Critical couplings of the well r²e^(−r) + 12e^(−2r), from Birman–Schwinger traces

In the continuum in three dimensions, H = −∇² − g v(r) (ħ = 1, mass ½), with v(r) = r²e^(−r) + 12e^(−2r). Bound states with ℓ = 0 appear at couplings g₁ < g₂ < …. Bound the first two from the sums Tₙ = Σⱼ gⱼ⁻ⁿ, then repeat for v multiplied by e^(−r) and for v multiplied by r.

Bounds are rounded outwards (lower ones down, upper ones up). Percentages come from the printed numbers.

At zero energy the reduced radial function obeys f″ = −g v f. Starting from f(∞) = 1, it is regular when the Jost function D(g) = f(0) vanishes. In f = Σ(−g)ⁿfₙ, with f₀ = 1, each fₙ₊₁ is v fₙ integrated twice from infinity. With D = Σ(−g)ⁿdₙ:

v f₀ = r²e^(−r) + 12e^(−2r)
f₁ = (6 + 4r + r²)e^(−r) + 3e^(−2r)
d₁ = 6 + 3 = 9
v f₁ = (6r² + 4r³ + r⁴)e^(−2r) + (72 + 48r + 15r²)e^(−3r) + 36e^(−4r)
f₂ = (57/8 + 21r/2 + 27r²/4 + 2r³ + r⁴/4)e^(−2r) + (38/3 + 68r/9 + 5r²/3)e^(−3r) + 9e^(−4r)/4
d₂ = 57/8 + 38/3 + 9/4 = 529/24 ≈ 22.04167
v f₂ = (57r²/8 + 21r³/2 + 27r⁴/4 + 2r⁵ + r⁶/4)e^(−3r) + (171/2 + 126r + 281r²/3 + 284r³/9 + 14r⁴/3)e^(−4r) + (152 + 272r/3 + 89r²/4)e^(−5r) + 27e^(−6r)
f₃ = (10283/2916 + 3983r/486 + 1883r²/216 + 833r³/162 + 191r⁴/108 + r⁵/3 + r⁶/36)e^(−3r) + (9487/768 + 1573r/96 + 303r²/32 + 23r³/9 + 7r⁴/24)e^(−4r) + (29041/3750 + 1627r/375 + 89r²/100)e^(−5r) + 3e^(−6r)/4
d₃ = 10283/2916 + 9487/768 + 29041/3750 + 3/4 ≈ 24.37354
d₄ ≈ 15.23473, d₅ ≈ 6.106163, d₆ ≈ 1.701052

Decimals are shown rounded, and later steps use unrounded values. D is the determinant Π(1 − g/gⱼ) of a positive kernel, so T₁ = d₁, T₂ = d₁T₁ − 2d₂, and so on by Newton's identities:

T₂ = 81 − 529/12 = 443/12 ≈ 36.916667
T₃ = 1329/4 − 1587/8 + 2842929389/38880000 ≈ 206.99561
T₄ ≈ 1862.9605 − 813.70486 + 219.36184 − 60.938918 ≈ 1207.6786
T₅ ≈ 7099.7868, T₆ ≈ 41806.382

Positivity means Tₙ^(−1/n) < g₁ < Tₙ₋₁/Tₙ. By Bonferroni's inequalities, the first zero of D cut off at order n is a lower bound for odd n and an upper one for even n. A validated node count gives 0.169747175 < g₁ < 0.169747176, and brackets give each printed bound's relative error, from the middle of that interval.

n | Tₙ^(−1/n) | Tₙ₋₁/Tₙ | zero at order n
1 | 0.111 (35%) | none | 0.111 (35%)
2 | 0.1645 (3.1%) | 0.244 (44%) | none
3 | 0.16904 (0.42%) | 0.1784 (5.1%) | 0.1665 (1.9%)
4 | 0.16963 (0.069%) | 0.1714 (0.97%) | 0.17000 (0.15%)
5 | 0.169727 (0.012%) | 0.17011 (0.21%) | 0.169735 (0.0072%)
6 | 0.1697434 (0.0022%) | 0.169826 (0.046%) | 0.16974759 (0.00024%)

Four traces also define a 2×2 Ritz problem, (T₁ − gT₂)(T₃ − gT₄) = (T₂ − gT₃)², or g² − 1.858866g + 0.2880406 = 0. Its roots G₁ ≈ 0.170615 and G₂ ≈ 1.6883 give g₁ ≤ 0.17062, 1.9 times closer than T₃/T₄, and g₂ ≤ 1.689. Taking G₂⁻⁴ ≈ 0.123 out of T₄ raises that trace's bound from 0.1696337 to g₁ ≥ 0.1696380, which removes 3.8% of its error. Taking G₁⁻² ≈ 34.353 out of T₂ gives g₂ ≥ 0.624, which is 17% below the node count's g₂ ≈ 0.75152.

For v multiplied by e^(−r):
v f₀ = r²e^(−2r) + 12e^(−3r)
f₁ = (3/8 + r/2 + r²/4)e^(−2r) + 4e^(−3r)/3
d₁ = 3/8 + 4/3 = 41/24 ≈ 1.708333
v f₁ = (3r²/8 + r³/2 + r⁴/4)e^(−4r) + (9/2 + 6r + 13r²/3)e^(−5r) + 16e^(−6r)
f₂ = (57/2048 + 21r/256 + 27r²/256 + r³/16 + r⁴/64)e^(−4r) + (397/1250 + 142r/375 + 13r²/75)e^(−5r) + 4e^(−6r)/9
d₂ = 57/2048 + 397/1250 + 4/9 = 9099377/11520000 ≈ 0.7898765
d₃ ≈ 0.1661944, d₄ ≈ 0.01985921
T₂ = 1681/576 − 9099377/5760000 = 7710623/5760000 ≈ 1.338650
T₃ ≈ 2.286860 − 1.349372 + 0.4985833 ≈ 1.436071
T₄ ≈ 2.453288 − 1.057368 + 0.2839155 − 0.07943683 ≈ 1.600399
Then g² − 10.13594g + 8.258739 = 0, so 0.88910 ≤ g₁ ≤ 0.8936 and, from T₂, 3.40 ≤ g₂ ≤ 9.25.

For v multiplied by r:
v f₀ = r³e^(−r) + 12r e^(−2r)
f₁ = (24 + 18r + 6r² + r³)e^(−r) + (3 + 3r)e^(−2r)
d₁ = 24 + 3 = 27
v f₁ = (24r³ + 18r⁴ + 6r⁵ + r⁶)e^(−2r) + (288r + 216r² + 75r³ + 15r⁴)e^(−3r) + (36r + 36r²)e^(−4r)
f₂ = (1683/16 + 171r + 1053r²/8 + 123r³/2 + 141r⁴/8 + 3r⁵ + r⁶/4)e^(−2r) + (3824/81 + 2338r/27 + 142r²/3 + 115r³/9 + 5r⁴/3)e^(−3r) + (63/32 + 9r/2 + 9r²/4)e^(−4r)
d₂ = 1683/16 + 3824/81 + 63/32 = 400117/2592 ≈ 154.3661
d₃ ≈ 379.8278, d₄ ≈ 518.7043
T₂ = 729 − 400117/1296 = 544667/1296 ≈ 420.2677
T₃ = 544667/48 − 400117/96 + 53163736834093/46656000000 ≈ 8318.827
T₄ ≈ 224608.3 − 64875.1 + 10255.4 − 2074.8 ≈ 167913.8
Then g² − 0.7596253g + 0.03513068 = 0, so 0.0494004 ≤ g₁ ≤ 0.049469 and, from T₂, 0.293 ≤ g₂ ≤ 0.711.

In these two cases node counts give g₁ ≈ 0.88958 and 0.0494056, and g₂ ≈ 4.1246 and 0.34396, so g₂/g₁ goes from 4.43 to 4.64 and 6.96. Bargmann's 1/T₁ now falls short of g₁ by 34% and 25%, and T₂^(−1/2) by 2.8% and 1.3%.